Three different atoms in a one-dimensional trap

Atoms A, B and C of masses 1, 6 and 1 move on a continuous line, each in a harmonic trap with ħ = ω = 1. Pairs repel by gδ(x − x′), with g(AB) = 0, g(AC) = 0.5 and g(BC) = 3. E is the lowest level of even parity of the internal motion, without the centre of mass's ½.

Bounds are rounded outwards (lower ones down, upper ones up). Gaps come from the printed numbers.

In mass-scaled coordinates this is a plane oscillator, where a pair of reduced mass μ makes a δ line of strength γ = g√μ: 0.5√(1/2) = 0.35355 for AC and 3√(6/7) = 2.7775 for BC. Each ordering fills a wedge of angle φ, with cos²φ = (6/7) × (1/2)/1² = 3/7 (49.11°) for BAC, cos²φ = (6/7) × (6/7)/6² = 1/49 (81.79°) for ABC and cos²φ = (1/2) × (6/7)/1² = 3/7 (49.11°) for ACB. Free levels are 1, 3, 3, 3, 5, 5, 5, 5, …, and hard cores on all three pairs give 1 + 180°/81.79° in ABC, so 1 ≤ E ≤ 3.201.

In the free state with (0, 0) quanta along and across AB, √π V = 0.35355 + 2.7775 ≈ 3.131, so first order estimates 1 + 3.131/√π = 2.766.

Weinstein weakens each line by letting it act on only n Hermite modes. With G their free resolvent, each negative eigenvalue of 1/γ + G(ε) is a level lifted above ε. Take ε = 1.78 and the mode exp(−x²/2), which leaves 1.28 for the motion across. On one line G = Γ(−0.39)/2Γ(0.11) = −0.21833. Between lines √π G = Σⱼ C(2j, j) 4⁻ʲ cos²ʲφ/(2j + 1 − ε):
AC and BC: −1/0.78 + (3/14)/1.22 + (27/392)/3.22 + (135/5488)/5.22 + 0.00922/7.22 + …, so the whole series gives G = −0.60845.
On AC and BC, 1/γ + G = [[2.82843 − 0.21833, −0.60845], [−0.60845, 0.36004 − 0.21833]], with eigenvalues −0.00012 and 2.75. Of one free level under 1.78, none can stay, so E ≥ 1.78. At 1.83, [[2.665, −0.560], [−0.560, 0.197]] lifts zero of one, too few.

Rayleigh–Ritz with polynomials in each wedge's polar coordinates gives upper bounds. Gaps are relative to the shift from 1, about 0.795.
n | trial functions | lower | upper | gap | time
1 | 7 | 1.780 | 1.797 | 2.1% | 70 ms
2 | 19 | 1.7923 | 1.7949 | 0.33% | 80 ms
4 | 61 | 1.79413 | 1.79475 | 0.078% | 90 ms
8 | 127 | 1.79455 | 1.79474 | 0.024% | 0.13 s
16 | 271 | 1.794677 | 1.794737 | 0.0075% | 0.25 s
32 | 433 | 1.794716 | 1.794737 | 0.0026% | 0.64 s
So 1.794716 ≤ E ≤ 1.794737. Eight modes give 1.670 without AC (whose trial ⟨V⟩ is 0.104) and 1.174 without BC (whose trial ⟨V⟩ is 0.224).

The same methods enclose the other low levels of this symmetry.
level | free | bounds (lower at n = 8) | all cores hard
second | 3 | [3.136479, 3.136482] | 1 + 180°/49.11° ≈ 4.665 in BAC
third | 3 | [3.58924, 3.58938] | 1 + 180°/49.11° ≈ 4.665 in ACB
fourth | 3 | [3.74539, 3.74566] | 3 + 180°/81.79° ≈ 5.201 in ABC
fifth | 5 | [5.006999, 5.007000] | 1 + 360°/81.79° ≈ 5.402 in ABC
sixth | 5 | [5.122043, 5.122050] | 3 + 180°/49.11° ≈ 6.665 in BAC

Scaling all couplings:
g(AC), g(BC) | lower at n = 16 | upper
0.05, 0.3 | 1.1597207 | 1.1597212
0.25, 1.5 | 1.559046 | 1.559066
1, 6 | 1.99920 | 1.99933
5, 30 | 2.27171 | 2.27201